How small can Bk⁵⁸⁺ be?

Bk⁵⁸⁺ (yttrium-like berkelium) has 39 electrons and a fixed nucleus, with H = Σᵢ(−½∇ᵢ² − 97/rᵢ) + W (continuum, nonrelativistic, atomic units), where W sums 1/rᵢⱼ over 741 pairs. What do bounds on energies prove about ⟨Σrᵢ⟩, ⟨Σrᵢ²⟩ and ⟨Σ1/rᵢ²⟩ in an exact ground state, of energy E?

Bounds are rounded outwards (lower ones down, upper ones up), as are the two percentages that pin ⟨Σ1/rᵢ²⟩. The gap and percentages come from the printed numbers.

The Hartree–Fock determinant [Kr] 4d³ ⁴F gives E ≤ −26457. So for an observable A and any number t, a lower bound L on H + tA gives, in the ground state, t⟨A⟩ ≥ L − E ≥ L + 26457. Smearing the 39 electrons to Gaussians of width s lowers their repulsion, and their difference from a screening charge (charges q shaped like exp(−r²/a²)) has a positive Coulomb energy. Dropping that square gives Onsager's inequality W ≥ Σᵢu(rᵢ) − D, with u(r) = maxₛ[Σq erf(r/√(a² + s²))/r − 1/(√(2π)s)] and D = ΣΣqq′/√(π(a² + a′²)). That leaves independent electrons, whose lowest levels we add up. At t = 0, (q, a) = (1.6, 0.015), (5.9, 0.041), (17.5, 0.11), (14, 0.26) gives D ≤ 4769.65 (the unrounded sum of self-energies near 68.1, 339, 1111, 301 and cross terms near 244, 285, 97.1, 992, 354, 979). At a few radii, with one term for each Gaussian and the smeared electron's self-energy last, adding the terms as rounded:

r | best s | u(r) | screened charge 97 − ru
0.01 | 0.011 | 88 + 154 + 178 + 61 − 36 = 445 | 92.6
0.02 | 0.013 | 68 + 144 + 176 + 61 − 31 = 418 | 88.6
0.05 | 0.022 | 31.7 + 102.8 + 165.0 + 59.8 − 18.1 = 341.2 | 79.9
0.1 | 0.036 | 16.0 + 58.4 + 136.2 + 57.4 − 11.1 = 256.9 | 71.3
0.2 | 0.067 | 8.0 + 29.5 + 85.0 + 49.6 − 6.0 = 166.1 | 63.8
0.5 | 0.19 | 3.20 + 11.80 + 34.96 + 27.21 − 2.10 = 75.07 | 59.5

Lower bounds on the filled levels of −½∇² − 97/r + u are 1s² −4275.04, 2s² −855.44, 2p⁶ −835.08, 3s² −305.68, 3p⁶ −295.77, 3d¹⁰ −277.25, 4s² −149.41, 4p⁶ −144.77, 4d³ −136.39, so E ≥ −22006.53 − 4769.65 ≥ −26777. That gap, 320 or 1.2% of the upper bound's size, gets divided by t, so t can't be small, while a large t distorts the atom.

The virial theorem puts the kinetic energy at T ≤ 26777. Hardy's inequality gives ⟨Σ1/rᵢ²⟩ ≤ 8T ≤ 214216. Filling oscillator shells, 2 × 1.5 + 6 × 2.5 + 12 × 3.5 + 19 × 4.5 = 145.5, gives ⟨Σrᵢ²⟩ ≥ 145.5²/2T ≥ 0.39. Filling hydrogenic ones gives ⟨Σ1/rᵢ⟩ ≤ 2√((2/2 + 8/8 + 18/18 + 11/32)T) ≤ 599, so ⟨Σrᵢ⟩ ≥ 39²/599 ≥ 2.53. Adding tA to the one-electron potential, and refitting the screening, gives, around the best t:

A | t | L | ⟨A⟩
Σ1/rᵢ² | −0.015 | −27578 | ≤ 74734
Σ1/rᵢ² | −0.03 | −28504 | ≤ 68234
Σ1/rᵢ² | −0.07 | −31996 | ≤ 79129
Σ1/rᵢ² | 0.02 | −25853 | ≥ 30200
Σ1/rᵢ² | 0.05 | −24695 | ≥ 35240
Σ1/rᵢ² | 0.1 | −23167 | ≥ 32900
Σrᵢ | 200 | −25581 | ≥ 4.38
Σrᵢ | 500 | −23928 | ≥ 5.05
Σrᵢ | 1000 | −21541 | ≥ 4.91
Σrᵢ² | 500 | −26110 | ≥ 0.69
Σrᵢ² | 1000 | −25572 | ≥ 0.88
Σrᵢ² | 2000 | −24755 | ≥ 0.85

With the term 1000r², (q, a) = (1.7, 0.015), (5.2, 0.041), (17.6, 0.11), (14.6, 0.18) gives D ≤ 5341.69 and, per electron, the lower bounds 1s² −4255.96, 2s² −831.17, 2p⁶ −812.27, 3s² −264.54, 3p⁶ −256.66, 3d¹⁰ −242.62, 4f¹¹ −62.46, so H + tA ≥ −20230.18 − 5341.69 ≥ −25572. Hence ⟨Σrᵢ²⟩ ≥ (−25572 + 26457)/1000 ≥ 0.88. Compared with t = 0, this filling has 11 more in 4f, with 2 fewer in 4s, 6 fewer in 4p and 3 fewer in 4d.

With the term 500r, (q, a) = (1.5, 0.014), (5, 0.039), (16.3, 0.1), (16.3, 0.18) gives D ≤ 5410.98 and, per electron, the lower bounds 1s² −4242.34, 2s² −800.08, 2p⁶ −784.45, 3s² −214.44, 3p⁶ −208.22, 3d¹⁰ −197.61, 4s² −6.69, 4f⁹ −6.32, so H + tA ≥ −18516.10 − 5410.98 ≥ −23928. Hence ⟨Σrᵢ⟩ ≥ (−23928 + 26457)/500 ≥ 5.05.

The term −0.03/r² lowers the effective l of s states to √(¼ − 0.06) − ½ = −0.064. Then (q, a) = (1.8, 0.014), (5.2, 0.04), (16.4, 0.1), (15.7, 0.25) gives D ≤ 4871.13 and, per electron, the lower bounds 1s² −4924.31, 2s² −923.12, 2p⁶ −851.97, 3s² −321.94, 3p⁶ −299.74, 3d¹⁰ −278.69, 4s² −154.86, 4p⁶ −145.99, 4d³ −136.80, so H + tA ≥ −23631.96 − 4871.13 ≥ −28504. Hence ⟨Σ1/rᵢ²⟩ ≤ (−28504 + 26457)/(−0.03) ≤ 68234.

For comparison, per electron in the determinant's (not canonical) orbitals:

subshell | ⟨1/r²⟩ | ⟨r⟩ | ⟨r²⟩
1s | 18637 | 0.0156 | 0.000324
2s | 2128 | 0.0650 | 0.00494
2p | 711 | 0.0548 | 0.00362
3s | 522 | 0.158 | 0.0285
3p | 174 | 0.150 | 0.0259
3d | 102 | 0.130 | 0.0194
4s | 180 | 0.307 | 0.106
4p | 59.9 | 0.303 | 0.103
4d | 34.7 | 0.289 | 0.0951
sum over all 39 | 49728 | 6.31 | 1.55

So ⟨Σ1/rᵢ²⟩, of which 1s supplies 75%, is pinned between 70% and 138% of the determinant's value. The bound on ⟨Σrᵢ⟩ reaches 80% (from T alone, 40%), and that on ⟨Σrᵢ²⟩, of which 4p supplies 40%, reaches 57% (from T alone, 25%). Neither gets an upper bound, since for t < 0 the energy is unbounded below.